Excited levels of a power plus a logarithm, bounded by tangent power laws

In the continuum in three dimensions, H = −∇² + V(r) (ħ = 1, mass ½), with V(r) = ln r − 4/r. A level (n,ℓ) has n radial nodes and angular momentum ℓ. Bound (0,5), (1,4), (2,2), (3,1), (0,6), (1,5), (0,8), (6,0) and (2,8), with errors relative to each level's kinetic energy.

Bounds are rounded outwards (lower ones down, upper ones up). Errors and gaps come from the printed numbers.

Here V′ = 4/r² + 1/r is positive, and V″ = −(8 + r)/r³. If V is a convex function of h(r), each tangent c + a h lies below V and bounds every level from below, by min–max. Concavity gives upper bounds. Any contact radius t is valid. The tables round the best t, and give the tangent's a and c, the level in the potential a h, and the bound that results. Errors are measured from the middle of the node count's intervals, in the last table.

For h = −1/r, rV″ + 2V′ = 1/r is positive, so V is convex in h. Then a = 4 + t and c = 1 + ln(t). The Coulomb levels give E ≥ c − 0.25a²/N², with N = n + ℓ + 1. This is best where t³V′ = 4t + t² equals 2N².
level | N | t | a | c | level of a h | lower | error
(0,5) | 6 | 6.7 | 10.70 | 2.9021 | −0.7951 | 2.107 | 4.6%
(1,4) | 6 | 6.7 | 10.70 | 2.9021 | −0.7951 | 2.107 | 14%
(2,2) | 5 | 5.3 | 9.300 | 2.6677 | −0.8649 | 1.802 | 24%
(3,1) | 5 | 5.3 | 9.300 | 2.6677 | −0.8649 | 1.802 | 33%
(0,6) | 7 | 8.1 | 12.10 | 3.0919 | −0.7470 | 2.344 | 4.3%
(1,5) | 7 | 8.1 | 12.10 | 3.0919 | −0.7470 | 2.344 | 13%
(0,8) | 9 | 10.9 | 14.90 | 3.3888 | −0.6852 | 2.703 | 3.6%
(6,0) | 7 | 8.1 | 12.10 | 3.0919 | −0.7470 | 2.344 | 47%
(2,8) | 11 | 13.7 | 17.70 | 3.6174 | −0.6473 | 2.970 | 15%

For h = r², rV″ − V′ = −12/r² − 2/r is negative, so V is concave in h. Then a = 2/t³ + 0.5/t² and c = −6/t − 0.5 + ln(t). The oscillator gives E ≤ c + M√a, with M = 4n + 2ℓ + 3. This is best where t³V′ = 4t + t² equals 0.5M².
level | M | t | a | c | level of a h | upper | error
(0,5) | 13 | 7.4 | 0.014066 | 0.6907 | 1.5418 | 2.233 | 11%
(1,4) | 15 | 8.8 | 0.0093914 | 0.9929 | 1.4536 | 2.447 | 29%
(2,2) | 15 | 8.8 | 0.0093914 | 0.9929 | 1.4536 | 2.447 | 49%
(3,1) | 17 | 10.2 | 0.0066905 | 1.2342 | 1.3905 | 2.625 | 61%
(0,6) | 15 | 8.8 | 0.0093914 | 0.9929 | 1.4536 | 2.447 | 9.5%
(1,5) | 17 | 10.2 | 0.0066905 | 1.2342 | 1.3905 | 2.625 | 25%
(0,8) | 19 | 11.6 | 0.0049971 | 1.4338 | 1.3431 | 2.777 | 7.3%
(6,0) | 27 | 17.2 | 0.0020831 | 1.9961 | 1.2323 | 3.229 | 70%
(2,8) | 27 | 17.2 | 0.0020831 | 1.9961 | 1.2323 | 3.229 | 25%

For h = ln r, rV″ + V′ = −4/r² is negative, so V is concave in h. Then a = 4/t + 1 and c = −4(1 + ln(t))/t. By scaling, E ≤ c + a[ε − ½ ln a], where ε is a node-count bound for −∇² + ln r.
level | ε | t | a | c | level of a h | upper | error
(0,5) | 2.6727 | 7 | 1.5714 | −1.6834 | 3.8448 | 2.162 | 2.3%
(1,4) | 2.7416 | 7.6 | 1.526316 | −1.59376 | 3.86184 | 2.269 | 6.8%
(2,2) | 2.6625 | 6.9 | 1.5797 | −1.6994 | 3.8448 | 2.146 | 15%
(3,1) | 2.7456 | 7.7 | 1.51948 | −1.5799 | 3.8540 | 2.275 | 21%
(0,6) | 2.822 | 8.4 | 1.47619 | −1.4896 | 3.8783 | 2.389 | 1.8%
(1,5) | 2.881 | 9 | 1.44444 | −1.4210 | 3.8959 | 2.475 | 5.1%
(0,8) | 3.0668 | 11.2 | 1.35714 | −1.21997 | 3.95486 | 2.7349 | 1.1%
(6,0) | 3.1792 | 12.7 | 1.31496 | −1.11547 | 4.00050 | 2.886 | 24%
(2,8) | 3.3385 | 15.2 | 1.26316 | −0.9793 | 4.0695 | 3.091 | 3.8%

A validated node count gives the true levels. They are shown with the gap between the best bounds above, the uncertified kinetic energy and mean radius, and the local power 1 + rV″/V′ there:
level | E between | envelope gap | ⟨T⟩ | ⟨r⟩ | power
(0,5) | 2.1433 and 2.1434 | 6.9% | 0.797 | 7.18 | −0.36
(1,4) | 2.2151 and 2.2152 | 20% | 0.796 | 8.07 | −0.33
(2,2) | 2.0149 and 2.0150 | 39% | 0.873 | 7.43 | −0.35
(3,1) | 2.0893 and 2.0894 | 54% | 0.877 | 8.13 | −0.33
(0,6) | 2.3758 and 2.3759 | 6.0% | 0.746 | 8.57 | −0.32
(1,5) | 2.4372 and 2.4373 | 18% | 0.745 | 9.49 | −0.30
(0,8) | 2.72741 and 2.72742 | 4.7% | 0.683 | 11.4 | −0.26
(6,0) | 2.7010 and 2.7011 | 71% | 0.759 | 13.3 | −0.23
(2,8) | 3.0667 and 3.0668 | 19% | 0.645 | 16.1 | −0.20

Of the eight steps between these levels in order of energy, the envelopes prove (1,4) < (0,6) and (0,8) < (2,8). Convexity in −1/r itself (Baumgartner–Grosse–Martin) puts (1,4) above (0,5), (3,1) above (2,2) and (1,5) above (0,6), in fact by 0.072, 0.074 and 0.061. Concavity in r² puts (2,2) below (1,4) and (1,4) below (0,6), in fact by 0.20 and 0.16.